Quenched free energy of a disordered copolymer at an interface

A directed polymer runs through four layers, and at each step stays, with weight x, or moves to an adjacent one. The new monomer gains the weight u in the first two layers or v in the last two. Steps are independently of type A with (x, v) = (6, 4) or B with (x, v) = (3, 2), with probabilities 4/5 and 1/5, and u = 1 throughout. Bound γ = lim ⟨ln Z⟩/N = −βf per step.

Bounds are rounded outwards (lower ones down, upper ones up), as are the least and greatest ratios below. Gaps come from the printed numbers.

The state is the layer. From the old state (row) to the new (column), the transfer matrices are A = [6 1 0 0; 1 6 4 0; 0 1 24 4; 0 0 4 24] and B = [3 1 0 0; 1 3 2 0; 0 1 6 2; 0 0 2 6].

By Jensen, averaging Z itself bounds γ from above: (4/5)A + (1/5)B = [27 5 0 0; 5 27 18 0; 0 5 102 18; 0 0 18 102]/5 has top eigenvalue 24.0978, so γ ≤ 3.1822. Multiplying each type's matrix by some c > 0 only adds ⟨ln c⟩ to γ, but can improve this annealed bound (Morita). Annealing shifts the types' frequencies to 0.933 and 0.067, and c = (2, 7) counters that. It gives [69 15 0 0; 15 69 46 0; 0 15 234 46; 0 0 46 234]/5, with eigenvalue 56.3319, and subtracting (4/5) ln 2 + (1/5) ln 7 leaves γ ≤ 3.0876. Such weights on runs of 2, 3 and 4 steps give 3.087542, 3.087542 and 3.087542. From below, ln Z is convex in the entries' logarithms, so each entry may be replaced by its geometric mean: [5.22330 1 0 0; 1 5.22330 3.48220 0; 0 1 18.1886 3.48220; 0 0 3.48220 18.1886] has eigenvalue 21.77796, and γ ≥ 3.0808.

End the product of matrices with the column e = (1, 2, 4, 4), which doesn't change γ. A step M after the k steps W multiplies Z by a weighted mean of the ratios of WMe's components to We's, whatever came earlier. So the mean logarithms of the least and greatest ratio bound γ.
k = 0: Ae = (8, 29, 114, 112): 8 to 57/2; Be = (5, 15, 34, 32): 5 to 17/2. So (4/5) ln 8 + (1/5) ln 5 ≤ γ ≤ (4/5) ln(57/2) + (1/5) ln(17/2), or 1.985 ≤ γ ≤ 3.108.
k = 1: AAe = (77, 638, 3213, 3144): 77/8 to 1071/38; ABe = (45, 231, 959, 904): 45/8 to 959/114; BAe = (53, 323, 937, 900): 53/5 to 225/8; BBe = (30, 118, 283, 260): 6 to 283/34. So (16/25) ln(77/8) + (4/25) ln(45/8) + (4/25) ln(53/5) + (1/25) ln 6 ≤ γ ≤ (16/25) ln(1071/38) + (4/25) ln(959/114) + (4/25) ln(225/8) + (1/25) ln(283/34), or 2.174 ≤ γ ≤ 3.097.
k = 2: AAAe = (1100, 16757, 90326, 88308): 100/7 to 28.113; AABe = (501, 5267, 26863, 25532): 501/77 to 8.361; ABAe = (641, 5739, 26411, 25348): 641/45 to 28.040; ABBe = (298, 1870, 7950, 7372): 298/45 to 8.290; BAAe = (869, 8417, 26204, 25290): 869/53 to 281/10; BABe = (366, 2656, 7793, 7342): 366/53 to 8.317; BBAe = (482, 2896, 7745, 7274): 241/15 to 27.977; BBBe = (208, 950, 2336, 2126): 104/15 to 8.255. The unrounded ratios give 2.525 ≤ γ ≤ 3.093.
k = 3: AAAAe = (23357, 462946, 2537813, 2480696): 21.233 to 28.097; AAABe = (8273, 139555, 752107, 720220): 7.520 to 8.329; AABAe = (9585, 140719, 740995, 713996): 19.131 to 27.965; AABBe = (3658, 43318, 222158, 208728): 7.301 to 8.271; ABAAe = (13631, 156187, 738473, 711776): 21.265 to 28.081; ABABe = (4852, 47474, 219056, 207380): 7.569 to 8.295; ABBAe = (5788, 48838, 217872, 205556): 19.422 to 27.884; ABBBe = (2198, 15252, 65518, 60368): 7.375 to 8.242; BAAAe = (20057, 232023, 735329, 710500): 23.080 to 28.095; BAABe = (6770, 70028, 217509, 206918): 7.790 to 8.320; BABAe = (7662, 70680, 214901, 204910): 1277/61 to 27.910; BABBe = (2764, 21808, 64314, 60132): 7.551 to 8.253; BBAAe = (11024, 78528, 216221, 204148): 22.871 to 28.066; BBABe = (3754, 23920, 64098, 59638): 7.788 to 8.277; BBBAe = (4342, 24660, 63914, 59134): 167/8 to 27.815; BBBBe = (1574, 7730, 19218, 17428): 787/104 to 8.227. The unrounded ratios give 2.845 ≤ γ ≤ 3.091.

Gaps are relative to the plain annealed bound's excess over the last row's midpoint, 0.0947.
k | sequences | γ ≥ | γ ≤ | gap | time
3 | 16 | 2.845 | 3.091 | 260% | <0.01 s
4 | 32 | 3.005 | 3.091 | 91% | <0.01 s
5 | 64 | 3.061 | 3.090 | 31% | <0.01 s
6 | 128 | 3.078 | 3.090 | 13% | <0.01 s
7 | 256 | 3.0841 | 3.0888 | 5.0% | <0.01 s
8 | 512 | 3.0860 | 3.0885 | 2.6% | <0.01 s
10 | 2,048 | 3.08705 | 3.08797 | 0.97% | 0.02 s
12 | 8,192 | 3.08733 | 3.08775 | 0.44% | 0.06 s
14 | 32,768 | 3.08744 | 3.08764 | 0.21% | 0.2 s
16 | 131,072 | 3.087498 | 3.087584 | 0.091% | 0.8 s
18 | 524,288 | 3.087522 | 3.087562 | 0.042% | 3 s

The periodic chain AABAA grows at 3.0872 per step, below γ. Long pure stretches, with eigenvalues 28.0917 and 8.2092, give 3.0894, above γ.